A static Holstein distortion of the Hubbard model on the chain of edge-sharing hexagons at n = 1/4

Spin-½ electrons move on an infinite one-dimensional lattice with sites A, B, C, D, E, F, G and L in each cell. Each cell's bonds, with the far end's cell offset in brackets, are of two types:
  α (legs): A–B, B–E, C–D, D–G, E–F, G–L, F–A(1), L–C(1)
  β (rungs): A–C, E–G
Coordination numbers are 3 for A, C, E and G, and 2 for B, D, F and L.

  H = −Σ_bonds t T_ij + Σ_sites U d_i,

with T_ij = Σ_σ (c†_iσ c_jσ + h.c.), n_i = n_i↑ + n_i↓ and d_i = n_i↑ n_i↓. Here t = 1 and U = 10. There are n = 1/4 electrons per site, or 2 per cell, and e is the ground-state energy per site. A static distortion adds u n_i to H on B and D, and subtracts it on F and L, at an elastic cost Ku² per site, with |u| ≤ 4. For which K does the minimum of Φ = e(u) + Ku² provably lie at u ≠ 0, and where?

Bounds on e, Φ and |u| are rounded outwards (lower ones down, upper ones up), and the limits on K down. Gaps come from the printed numbers.

Lower bounds come from Anderson's argument. In a symmetry-averaged state equivalent terms have equal means, so one cell of H − μ Σ n_i has the same mean as any cluster operator h with the same total coefficient for each type of term. That mean is at least the lowest level of h over all particle numbers. The equivalent sites are A ~ C ~ E ~ G and B ~ D ~ F ~ L. At u ≠ 0 only the symmetries that keep the distortion count, so some types split. The coefficients are optimized on the sites B0 E0 F0 G0, and then on A0 B0 C0 D0 E0 F0 G0 L0, there with T_ij and S_i·S_j allowed on further pairs (S_i the spin at i), in 6 s a point. Sites are named by position, so B1 is site B of cell 1. Upper bounds are from matrix-product states of bond dimension up to 56. The gap between the two is given relative to the energy 0.5426 that the undistorted trial state gains over uncorrelated sites, filled at random so as to minimize just the on-site terms. At u = 0 these have energy 0.

At u = 0, with sites numbered from 1 as listed, the coefficients on four sites, at μ = −1.68, round to
  h = −8(T_12 + T_23)/2 − 2 T_24 + 20 d_2 + 20 d_4 + 40(d_1 + d_3)/2 + 6.48 n_2 + 0.24 n_4 + 6.72(n_1 + n_3)/2.
With 0, 1, 2, … electrons the lowest levels are about 0.00, −1.763, −1.741, 0.95, 8.88, 28.54, 49.62, 75.85, 106.88. The proved minimum gives e ≥ [−1.7632 − 1.68 × 2]/8 = −0.6404.

At u = 2, the coefficients on four sites, at μ = −2.29, round to
  h = −4 T_12 − 4 T_23 − 2 T_24 + 20 d_2 + 20 d_4 + 20 d_1 + 20 d_3 + 8.58 n_1 + 0.58 n_3 + 8.86 n_2 + 0.3 n_4.
The levels are about 0.00, −1.703, −1.688, 3.00, 13.49, 33.11, 54.25, 83.05, 116.64. The proved minimum gives e ≥ [−1.7027 − 2.29 × 2]/8 ≥ −0.7854.

The table's other lower bounds, including all those on 8 sites, come from separate certificates that are not shown. Unless stated otherwise, what follows uses the better lower bound in each row.
u | lower bound, 4 sites | lower bound, 8 sites | upper bound | gap
0 | −0.6404 | −0.5890 | −0.5426 | 8.6%
0.25 | −0.6427 | −0.5924 | – | –
0.5 | −0.6497 | −0.5997 | −0.5585 | 7.6%
1 | −0.6774 | −0.6287 | −0.5960 | 6.0%
1.5 | −0.7231 | −0.6767 | −0.6526 | 4.4%
2 | −0.7854 | −0.7427 | −0.7260 | 3.1%
2.5 | −0.8619 | −0.8242 | −0.8130 | 2.1%
3 | −0.9497 | −0.9173 | −0.9098 | 1.4%
4 | −1.1488 | −1.1257 | – | –

The lattice distorts if some trial state has Φ below the lower bound at u = 0:
  u = 0.5: −0.5585 is too high
  u = 1: (−0.5890 + 0.5960)/1² proves it for K < 0.007
  u = 1.5: (−0.5890 + 0.6526)/1.5² proves it for K < 0.028
  u = 2: (−0.5890 + 0.7260)/2² proves it for K < 0.034
  u = 2.5: (−0.5890 + 0.8130)/2.5² proves it for K < 0.035
  u = 3: (−0.5890 + 0.9098)/3² proves it for K < 0.035
So u ≠ 0 for every K < 0.035. The bound from four sites would reach K < 0.029. If the trial energy at u = 0 were exact, the limit would be 0.063.

A symmetry reverses u, and e is concave in u since H is linear in it. So between grid points e lies above the chords of the lower bounds. At K = 0.029 the best trial state has Φ ≤ −0.9098 + 0.029 × 3² ≤ −0.6488.
range of u | slope of the chord | Φ is at least | verdict
0 to 0.25 | −0.0136 | −0.5906 | excluded
0.25 to 0.5 | −0.0292 | −0.5925 | excluded
0.5 to 1 | −0.058 | −0.5997 | excluded
1 to 1.5 | −0.096 | −0.6115 | excluded
1.5 to 2 | −0.132 | −0.6267 | excluded
2 to 2.5 | −0.163 | −0.6430 | excluded
2.5 to 3 | −0.1862 | −0.6563 | possible
3 to 4 | −0.2084 | −0.6666 | possible
Solving for the crossings, and rounding outwards, leaves 2.66 ≤ |u| ≤ 4.

At K = 0.02, u = 3 gives Φ ≤ −0.7298, which leaves 2.89 ≤ |u| ≤ 4. At K = 0.06, u = 0.5 gives Φ ≤ −0.5435, which leaves |u| ≤ 1.48. At K = 0.2, u = 0 gives Φ ≤ −0.5426, which leaves |u| ≤ 0.55.